BeHe₄¹¹⁺ as a centred tetrahedron: a two-sided bound from Temple's inequality, with the next level bounded by Sturmians

An electron moves around these fixed nuclei, with positions (x, y, z) in bohr:
  1: charge 4 at (0, 0, 0)
  2: charge 2 at (0.327, 0, 0.231)
  3: charge 2 at (0, 0.327, −0.231)
  4: charge 2 at (0, −0.327, −0.231)
  5: charge 2 at (−0.327, 0, 0.231)
E is the ground-state energy. In atomic units, without the constant repulsion between the nuclei, H = −∇²/2 + V, where V is the sum over the nuclei of −(charge)/(distance from the nucleus). Write Δ for ∇².
A variational calculation with many Gaussians gives E ≈ −26.784 (computed). It guides the search, but the proof does not rely on it. The task is to bound E from both sides, without a basis set. Proved bounds are rounded outwards at each step, and the window comes from the printed bounds.

Let E₁ be the next level among states that are even in x and y, as the lowest one is. On these states (H − E)(H − E₁) ≥ 0, as no level lies between. For a trial state with mean ⟨H⟩ < E₁ and variance σ² = ⟨H²⟩ − ⟨H⟩², that gives
  ⟨H⟩ − σ²/(E₁ − ⟨H⟩) ≤ E ≤ ⟨H⟩ (Temple's inequality).
E₁ may be replaced by a proved lower bound that is still above ⟨H⟩, but not by a variational estimate, which is too high. So first bound E₁ from below.

Let T = (k² − ∇²)/2. By the Birman–Schwinger principle, H has as many levels below −k²/2 as −kT⁻¹V has eigenvalues above k. For one nucleus of charge Z, that operator's eigenvalues are Z/n, and its eigenfunctions are the Sturmians of shell n, which are hydrogen-like orbitals that all have the exponent k. Keep the shells n ≤ N on each nucleus, and raise its other eigenvalues to Z/(N + 1). In the inner product ⟨f|T|g⟩, that gives
  −kT⁻¹V ≤ C + F,
where the number C is the sum of Z/(N + 1) over the nuclei, and F is the sum of Z(1/n − 1/(N + 1)) times the projection on each shell that is kept. F has finite rank, so its eigenvalues are those of a small matrix of the Sturmians' overlaps. These are polynomials times exponentials, such as (1 + kR) exp(−kR) for two 1s Sturmians a distance R apart. If C plus F's second largest eigenvalue on these states is at most k, then E₁ ≥ −k²/2. Each step tries one more shell on each group of nuclei, up to N = 3, and keeps the best if it gains enough. Here are the smallest such k, rounded up, as shells are added, where N is listed for the groups of nuclei {1} and {2, 3, 4, 5}:
  N | size of the matrix | C | k | F's two largest eigenvalues | −k²/2, rounded down
  1, 1 | 3 | 6.000 | 6.95 | 2.368, 0.941 | −24.2
  2, 1 | 5 | 5.333 | 6.59 | 3.080, 1.248 | −21.8
  1, 2 | 9 | 4.667 | 5.95 | 3.397, 1.277 | −17.8 (kept)
  2, 2 | 11 | 4.000 | 5.68 | 4.179, 1.679 | −16.2
  1, 3 | 21 | 4.000 | 5.66 | 4.141, 1.653 | −16.1 (kept)
  2, 3 | 23 | 3.333 | 5.49 | 4.886, 2.154 | −15.1 (kept)
One more step, not shown, raises the bound by less than 5% of its distance from the computed E, so it is not kept. At k = 5.49, the condition was verified in interval arithmetic, which proves E₁ ≥ −15.1.

Terms that are alike share a coefficient, and are written as sums:
  Σ is over all the nuclei
  Σ_A is over nucleus 1
  Σ_B is over nuclei 2, 3, 4 and 5
  Σ_K is over the pairs (1, 2), (1, 3), (1, 4) and (1, 5), 0.40 apart
Inside a sum, a is the electron's distance from the first nucleus and b from the second. So |∇a| = 1 and Δa = 2/a, and c = ∇a·∇b is the cosine of the angle between the directions to the two nuclei. Also r² = x² + y² + z².

Now take ψ = P, with P a combination of Slater-like functions, so that Hψ = VP − ΔP/2. The variance is the mean square of Hψ/ψ − ⟨H⟩, the deviation of the local energy. The tables of regions show where that is large, but do not steer the search. Each round scans a fixed list of functions, with exponents and constants sized from the variational calculation, skipping any that are nearly combinations of those in use. Of the candidates that do not raise ⟨H⟩ too far, it keeps the one that gives the least σ². The others shown are sampled afterwards, favouring a low σ² or ⟨H⟩ but leaving out near-ties with the one kept. These rounds are only computed, and the last state is then treated rigorously.

Using the computed E, draw an exponent at random near 0.9√(−2E), and round it. Start with equal orbitals on all the nuclei, P = Σ(exp(−6.8a)).
Then ⟨H⟩ ≈ −22.3 and σ² ≈ 480. Temple's correction is about 480/7.2 ≈ 67.

Round 1. The variance comes from these regions:
  region | probability | share of σ² | mean deviation there
  within 0.1 of nucleus 1 | 3% | 2% | −2
  within 0.1 of nucleus 2, 3, 4 or 5 | 9% | 82% | 47
  in between | 86% | 16% | −5
  over 0.5 from every nucleus | 2% | under 0.5% | −5
Some of the candidates have these Laplacians:
  f = Σ_B(a² exp(−6.8a)), Δf = Σ_B((6 − 40.8a + 46.24a²) exp(−6.8a)).
  f = Σ_K(ab exp(−10a − 10b)), Δf = Σ_K((2a/b + 2b/a − 20a(2 + c) − 20b(2 + c) + 2c + 200ab(1 + c)) exp(−10a − 10b)).
  f = Σ_K(exp(−3.4a − 3.4b)), Δf = Σ_K((−6.8/a − 6.8/b + 23.12(1 + c)) exp(−3.4a − 3.4b)).
  f = Σ_A(exp(−6.8a)/(1 + a)), Δf = Σ_A((−13.6/(a(1 + a)) + 46.24/(1 + a) − 2/(a(1 + a)²) + 13.6/(1 + a)² + 2/(1 + a)³) exp(−6.8a)).
  f = exp(−6.8√(0.1 + r²)), Δf = (46.24r²/(0.1 + r²) + 6.8r²/((0.1 + r²)√(0.1 + r²)) − 20.4/√(0.1 + r²)) exp(−6.8√(0.1 + r²)).
  f = Σ_K(exp(−6.8b)/(1 + a)), Δf = Σ_K((−13.6/(b(1 + a)) + 46.24/(1 + a) − 2/(a(1 + a)²) + 13.6c/(1 + a)² + 2/(1 + a)³) exp(−6.8b)).
With the coefficients that minimize σ² for each of the 58 candidates, the results include:
  function | its coefficient | ⟨H⟩ | σ²
  Σ_B(a² exp(−6.8a)) | 24 | −22.55 | 64.5
  Σ_K(ab exp(−10a − 10b)) | 290 | −23.92 | 281
  Σ_K(exp(−3.4a − 3.4b)) | −25 | −26.70 | 9.97
  Σ_A(exp(−6.8a)/(1 + a)) | 2.0 | −24.81 | 355
  exp(−6.8√(0.1 + r²)) | 27 | −26.49 | 51.3
  Σ_K(exp(−6.8b)/(1 + a)) | −1.1 | −25.03 | 265
Keep Σ_K(exp(−3.4a − 3.4b)). Rounded, P = Σ(exp(−6.8a)) − 30 Σ_K(exp(−3.4a − 3.4b)).
Then ⟨H⟩ ≈ −26.69 and σ² ≈ 10. Temple's correction is about 10/12 ≈ 0.83.

Round 2. The variance comes from these regions:
  region | probability | share of σ² | mean deviation there
  within 0.1 of nucleus 1 | 5% | 51% | −7
  within 0.1 of nucleus 2, 3, 4 or 5 | 3% | 15% | 6
  in between | 90% | 34% | 0.2
  over 0.5 from every nucleus | 2% | under 0.5% | −1.0
Some of the candidates have these Laplacians:
  f = Σ_K(b² exp(−6.8a)), Δf = Σ_K((6 − 13.6b²/a + 46.24b² − 27.2bc) exp(−6.8a)).
  f = Σ_K(exp(−6.8b)/(0.3 + a)), Δf = Σ_K((−13.6/(b(0.3 + a)) + 46.24/(0.3 + a) − 2/(a(0.3 + a)²) + 13.6c/(0.3 + a)² + 2/(0.3 + a)³) exp(−6.8b)).
  f = Σ_A(a exp(−20a)), Δf = Σ_A((2/a − 80 + 400a) exp(−20a)).
  f = Σ_A(a exp(−6.8a)), Δf = Σ_A((2/a − 27.2 + 46.24a) exp(−6.8a)).
  f = Σ_A(a³ exp(−6.8a)), Δf = Σ_A((12a − 54.4a² + 46.24a³) exp(−6.8a)).
  f = Σ_K(exp(−6.8a − 3.4b)), Δf = Σ_K((−13.6/a − 6.8/b + 11.56(5 + 4c)) exp(−6.8a − 3.4b)).
With the coefficients that minimize σ² for each of the 57 candidates, the results include:
  function | its coefficient | ⟨H⟩ | σ²
  Σ_K(b² exp(−6.8a)) | −15 | −26.761 | 2.12
  Σ_K(exp(−6.8b)/(0.3 + a)) | −0.85 | −26.762 | 0.859
  Σ_K(exp(−6.8b)/(1 + a)) | −1.7 | −26.771 | 1.10
  Σ_A(a exp(−20a)) | 13 | −26.691 | 9.20
  Σ_A(a exp(−6.8a)) | 11 | −26.711 | 6.13
  Σ_A(a³ exp(−6.8a)) | −60 | −26.675 | 9.39
  Σ_K(exp(−6.8a − 3.4b)) | −4.4 | −26.723 | 4.51
Keep Σ_K(exp(−6.8b)/(0.3 + a)). Rounded, P = Σ(exp(−6.8a)) + 4 Σ_K(exp(−3.4a − 3.4b)) − 0.85 Σ_K(exp(−6.8b)/(0.3 + a)).
Then ⟨H⟩ ≈ −26.762 and σ² ≈ 0.87. Temple's correction is about 0.87/12 ≈ 0.073.

Round 3. The variance comes from these regions:
  region | probability | share of σ² | mean deviation there
  within 0.1 of nucleus 1 | 6% | 5% | −0.7
  within 0.1 of nucleus 2, 3, 4 or 5 | 2% | 26% | 0.1
  in between | 90% | 68% | within ±0.05
  over 0.5 from every nucleus | 2% | 1% | 0.2
Some of the candidates have these Laplacians:
  f = Σ_B(exp(−10a)), Δf = Σ_B((100 − 20/a) exp(−10a)).
  f = Σ_K(a² exp(−6.8b)), Δf = Σ_K((6 − 13.6a²/b + 46.24a² − 27.2ac) exp(−6.8b)).
  f = Σ_B(a exp(−6.8a)), Δf = Σ_B((2/a − 27.2 + 46.24a) exp(−6.8a)).
  f = Σ_A(exp(−20a)), Δf = Σ_A((400 − 40/a) exp(−20a)).
With the coefficients that minimize σ² for each of the 56 candidates, the results include:
  function | its coefficient | ⟨H⟩ | σ²
  Σ_B(exp(−10a)) | 0.29 | −26.777 | 0.450
  Σ_K(a² exp(−6.8b)) | −0.51 | −26.775 | 0.568
  Σ_B(a exp(−6.8a)) | −0.78 | −26.779 | 0.285
  Σ_A(exp(−20a)) | 0.042 | −26.764 | 0.812
Keep Σ_B(a exp(−6.8a)). Rounded, P = Σ(exp(−6.8a)) + 4.5 Σ_K(exp(−3.4a − 3.4b)) − 0.94 Σ_K(exp(−6.8b)/(0.3 + a)) − 0.8 Σ_B(a exp(−6.8a)).
Then ⟨H⟩ ≈ −26.778 and σ² ≈ 0.29. Temple's correction is about 0.29/12 ≈ 0.024.

Round 4. The variance comes from these regions:
  region | probability | share of σ² | mean deviation there
  within 0.1 of nucleus 1 | 6% | 2% | 0.25
  within 0.1 of nucleus 2, 3, 4 or 5 | 2% | 19% | within ±0.05
  in between | 90% | 75% | within ±0.005
  over 0.5 from every nucleus | 2% | 4% | −0.8
Some of the candidates have these Laplacians:
  f = r² exp(−6.8√(0.1 + r²)), Δf = (6 + 46.24r⁴/(0.1 + r²) + 6.8r⁴/((0.1 + r²)√(0.1 + r²)) − 47.6r²/√(0.1 + r²)) exp(−6.8√(0.1 + r²)).
  f = Σ_A(a² exp(−6.8a)), Δf = Σ_A((6 − 40.8a + 46.24a²) exp(−6.8a)).
  f = Σ_K(ab exp(−5a − 5b)), Δf = Σ_K((2a/b + 2b/a − 10a(2 + c) − 10b(2 + c) + 2c + 50ab(1 + c)) exp(−5a − 5b)).
With the coefficients that minimize σ² for each of the 55 candidates, the results include:
  function | its coefficient | ⟨H⟩ | σ²
  r² exp(−6.8√(0.1 + r²)) | 8.6 | −26.7828 | 0.127
  Σ_A(a² exp(−6.8a)) | 4.0 | −26.7832 | 0.141
  Σ_K(ab exp(−5a − 5b)) | no gain (meaning under about 1%)
  Σ_K(b² exp(−6.8a)) | 0.35 | −26.7800 | 0.243
  Σ_A(a³ exp(−6.8a)) | 6.0 | −26.7814 | 0.182
Keep r² exp(−6.8√(0.1 + r²)). Rounded, P = Σ(exp(−6.8a)) + 4.8 Σ_K(exp(−3.4a − 3.4b)) − 0.99 Σ_K(exp(−6.8b)/(0.3 + a)) − 1.3 Σ_B(a exp(−6.8a)) + 9r² exp(−6.8√(0.1 + r²)).
Then ⟨H⟩ ≈ −26.783 and σ² ≈ 0.13. Temple's correction is about 0.13/12 ≈ 0.011.

Round 5. The variance comes from these regions:
  region | probability | share of σ² | mean deviation there
  within 0.1 of nucleus 1 | 6% | 1% | 0.04
  within 0.1 of nucleus 2, 3, 4 or 5 | 2% | 33% | −0.3
  in between | 90% | 55% | −0.01
  over 0.5 from every nucleus | 2% | 11% | 0.7
Some of the candidates have these Laplacians:
  f = Σ_B(a exp(−10a)), Δf = Σ_B((2/a − 40 + 100a) exp(−10a)).
  f = Σ_K((b² − a²) exp(−10b)), Δf = Σ_K((20a²/b − 60b − 100a² + 40ac + 100b²) exp(−10b)).
With the coefficients that minimize σ² for each of the 54 candidates, the results include:
  function | its coefficient | ⟨H⟩ | σ²
  Σ_B(a exp(−10a)) | no gain
  Σ_K((b² − a²) exp(−10b)) | 0.20 | −26.7827 | 0.110
  Σ_K(a² exp(−6.8b)) | −0.17 | −26.7829 | 0.113
  Σ_K(ab exp(−10a − 10b)) | −18 | −26.7831 | 0.106
  Σ_A(a³ exp(−6.8a)) | −5.8 | −26.7834 | 0.112
Keep Σ_K(ab exp(−10a − 10b)). Rounded, P = Σ(exp(−6.8a)) + 5.2 Σ_K(exp(−3.4a − 3.4b)) − 1.01 Σ_K(exp(−6.8b)/(0.3 + a)) − 1.2 Σ_B(a exp(−6.8a)) + 7r² exp(−6.8√(0.1 + r²)) − 20 Σ_K(ab exp(−10a − 10b)).
Then ⟨H⟩ ≈ −26.7831 and σ² ≈ 0.11. Temple's correction is about 0.11/12 ≈ 0.0092.
One more round finds a smaller σ², but it is below the search's preset floor on σ², so that state is not kept, and the search stops.

For the last state kept, integration with interval arithmetic on boxes, with separate bounds at the nuclei and far away, gives −26.78388 ≤ ⟨H⟩ ≤ −26.78236 and σ² ≤ 0.109. Temple's correction is at most 0.109/11.6 ≤ 0.00940, which proves −26.79328 ≤ E ≤ −26.78236, a window of 0.011.